Two-electron density-matrix bounds for the triplet N⁻ ion, (4e, 11o)

H is the Coulomb Hamiltonian of 4 electrons in the 11 natural orbitals of a ³B₂g CASSCF/def2-SVP solution, with 2 inner orbitals (2 ag) kept full. This finite model is defined by its integrals in double precision, and its lower bounds say nothing about the continuum.

Orbitals (D2h labels; outer means beyond the valence shells):
1 (b₂u), 2 (b₁u), 3 (b₃u): 2p
4 (b₂u), 5 (b₁u), 6 (b₃u): outer p
7 (ag), 8 (b₁g), 9 (b₃g), 10 (ag), 11 (b₂g): outer d

The determinant Φ with occupations |21100000000⟩ and unpaired spins up lies at −54.2153 hartree. E is H's lowest triplet eigenvalue, in millihartree (mEh) from there, and −E will be called the correlation energy. How closely does each positivity condition bound E, and what does it forbid?

Energy bounds are rounded outwards (lower ones down, upper ones up). The gaps and percentages that follow come from the printed numbers, and are rounded down where marked ≥.

⟨H⟩ is linear in the one- and two-electron density matrices (the moments), so its minimum under conditions that every state obeys is a lower bound, here certified in interval arithmetic. The minimizing moments are called the optimum. With annihilators a, occupations n = a†a and their total N, ⟨B†B⟩ ≥ 0 for any linear combination B of monomials aa (D), a†a† (Q) or a†a (G). For aaa (T1) or a†aa (T2), the three-electron terms cancel in ⟨B†B + BB†⟩ ≥ 0. With S_z = S = 1, the sum rules are ⟨X(N↑ − 3)⟩ = ⟨X(N↓ − 1)⟩ = ⟨XS₊⟩ = 0 for X = 1 or a†a. They fix 3 ↑↑, 3 ↑↓ and 0 ↓↓ electron pairs, and 28, 80 and 45 hole pairs. The 1,467 distinct moments fill blocks of these sizes.
operators | Ag | B₁g | B₂g | B₃g | Au | B₁u | B₂u | B₃u
D, Q, ΔS_z = 0 | 19 | 14 | 14 | 14 | 12 | 16 | 16 | 16
D, Q, ΔS_z = ±1 | 4 | 7 | 7 | 7 | 6 | 8 | 8 | 8
G, ΔS_z = 0 | 38 | 28 | 28 | 28 | 24 | 32 | 32 | 32
G, ΔS_z = ±1 | 19 | 14 | 14 | 14 | 12 | 16 | 16 | 16
T1, ΔS_z = ±1/2 | 77 | 76 | 76 | 76 | 78 | 74 | 74 | 74
T1, ΔS_z = ±3/2 | 19 | 22 | 22 | 22 | 26 | 18 | 18 | 18
T2, ΔS_z = ±1/2 | 253 | 239 | 239 | 239 | 234 | 244 | 244 | 244
T2, ΔS_z = ±3/2 | 77 | 76 | 76 | 76 | 78 | 74 | 74 | 74

H couples Φ by V = 139 mEh to a function with occupations |01120000000⟩ that lies Δ = 1876 above it, so those two alone reach about Δ/2 − √(V² + Δ²/4) = −10. Full CI (189 ³B₂g functions) gives a state Ψ with the leading weights |21100000000⟩ 0.982, |01120000000⟩ 0.0039, |10111000000⟩ 0.0036, |11010100000⟩ 0.0036, |20001100000⟩ 0.0015, |01100020000⟩ 0.00066 and occupations 1.979, 0.993, 0.993, 0.016, 0.005, 0.005, 0.002, 0.002, 0.002, 0.001, 0.001. Another triplet lies only about 0.65 mEh higher, so an optimum may resemble a mixture of states more than Ψ. Ψ proves E ≤ −53.1230 and is numerically exact, so a lower bound's gap to that is its own slack. Among cheaper upper bounds, CISD (47 functions) gives −52.68 and CISDT (141 functions) gives −52.83, with excitations counted by orbital occupations.

In the ladder, Pauli caps each spin orbital at one electron. An eigenvalue is the least value of a condition's mean square over B with coefficients of norm 1, and the last column has those below −10⁻⁵ of the next two conditions, at each optimum.
conditions | E ≥ | gap | gap over −E | seconds | eigenvalues
D | −182.5 | 129.377 | 244% | 3.0 | Q −0.33, G −0.87
D+Pauli | −182.1 | 128.977 | 243% | 3.0 | Q −0.32, G −0.26
DQ | −165.3 | 112.177 | 211% | 5.7 | G −0.14, T1 −0.065
DG | −56.99 | 3.867 | 7.3% | 7.4 | –
DQG | −56.99 | 3.867 | 7.3% | 5.8 | T2 −0.00087
DQG+T1 | −56.99 | 3.867 | 7.3% | 9.8 | T2 −0.00087
DQG+T2 | −53.1791 | 0.0561 | 0.11% | 70 | –
DQG+T1+T2 | −53.1791 | 0.0561 | 0.11% | 60 | –

The D+Pauli optimum violates Q, for example on orbital 1 [2p]. For B = a†₁↑a†₁↓, B†B = (1−n₁↑)(1−n₁↓) = 1 − n₁↑ − n₁↓ + n₁↑n₁↓ has the mean 0.006 in Ψ, but −0.115 in that optimum. In all, Q closes 13% of the D+Pauli gap. Imposing this inequality alone gains next to nothing.

The DQ optimum violates G, for example on orbitals 2, 3 [2p]. Take B₁ = a†₃↑a₂↓ and B₂ = a†₂↑a₃↓.
rounded mean of | Ψ | DQ
B₁†B₁ = n₂↓(1−n₃↑) = n₂↓ − n₂↓n₃↑ | 0.000 | −0.004
B₂†B₂ = (1−n₂↑)n₃↓ = n₃↓ − n₂↑n₃↓ | 0.000 | −0.004
B₁†B₂ = a†₂↓a₃↑a†₂↑a₃↓ = −a†₂↑a†₂↓a₃↓a₃↑ | 0.000 | 0.019
The last column's −0.004 for B₁ is already impossible, and the cross term makes it worse. For B = B₁ − B₂, ⟨B†B⟩ = −0.004 − 0.004 − 2×0.019 = −0.046, against 0.000 in Ψ. In all, G closes 97% of the DQ gap. Imposing this 2×2 block alone gains next to nothing. All of G on these 2 orbitals gives E ≥ −165.1, or 0.2% of the gain from G.

Q adds next to nothing to DG.

T1 adds next to nothing to DQG.

The DQG optimum violates T2, for example on orbitals 2, 3 [2p] and 5, 6 [outer p]. Take B₁ = a†₆↓a₅↑a₃↑ and B₂ = a†₆↓a₆↑a₂↑ (braces are anticommutators).
rounded mean of | Ψ | DQG
{B₁†, B₁} = n₃↑n₅↑(1−n₆↓) + (1−n₃↑)(1−n₅↑)n₆↓ = n₆↓ + n₃↑n₅↑ − n₃↑n₆↓ − n₅↑n₆↓ | 0.00373 | 0.00547
{B₂†, B₂} = n₂↑n₆↑(1−n₆↓) + (1−n₂↑)(1−n₆↑)n₆↓ | 0.00360 | 0.00298
{B₁†, B₂} = [(1−n₆↓) + n₆↓]a†₃↑a†₅↑a₆↑a₂↑ = a†₃↑a†₅↑a₆↑a₂↑ | −0.00356 | −0.00423
In the last column the cross term's size exceeds the Cauchy–Schwarz limit √(0.00547×0.00298) = 0.00404. For B = 2B₁ + 3B₂, ⟨B†B + BB†⟩ = 4×0.00547 + 9×0.00298 − 12×0.00423 = −0.00206, against 0.00460 in Ψ. In all, T2 closes 99% of the DQG gap. Imposing this 2×2 block alone gives E ≥ −56.96, or 0.8% of the gain from T2. All of T2 on these 4 orbitals gives E ≥ −56.78, or 5.5% of that gain.

T2 closes 99% of the DQG+T1 gap. Its eigenvalue −0.00087 at that optimum belongs to B = 0.46 a†₁↓a₄↑a₁↑ + 0.36 a†₂↓a₄↑a₂↑ + 0.36 a†₃↓a₄↑a₃↑ + 0.33 a†₂↓a₅↑a₁↑ + 0.33 a†₃↓a₆↑a₁↑ + …

The optima's moments, here and above, are uncertified. In this selection, n with no arrow counts both spins, and S is an orbital's spin.
rounded mean of | Ψ | DQG+T1+T2 | DQG+T1 | DQG | DQ
n₁ | 1.979 | 1.946 | 1.377 | 1.377 | 1.686
n₂, n₃ | 0.993 | 1.009 | 1.292 | 1.292 | 1.097
n₄ | 0.016 | 0.015 | 0.011 | 0.011 | 0.042
n₅, n₆ | 0.005 | 0.006 | 0.010 | 0.010 | 0.027
n₇ | 0.002 | 0.002 | 0.002 | 0.002 | 0.006
n₈, n₉ | 0.002 | 0.002 | 0.002 | 0.002 | 0.005
n₁₀, n₁₁ | 0.001 | 0.001 | 0.002 | 0.002 | 0.004
a†₄↑a†₄↓a₁↓a₁↑ | −0.062 | −0.060 | −0.029 | −0.029 | −0.111
a†₇↑a†₇↓a₁↓a₁↑ | −0.025 | −0.025 | −0.013 | −0.013 | −0.043
a†₈↑a†₈↓a₁↓a₁↑ | −0.019 | −0.018 | −0.009 | −0.009 | −0.033
S₂·S₃ | 0.247 | 0.239 | 0.097 | 0.097 | 0.174
S₁·S₄ | −0.005 | −0.005 | −0.001 | −0.001 | 0.000

So −53.1791 ≤ E ≤ −53.1230. CISD provably holds at least 52.68/56.99 ≥ 92.4% of the correlation energy by DQG, and 52.68/53.1791 ≥ 99.0% by DQG+T1+T2.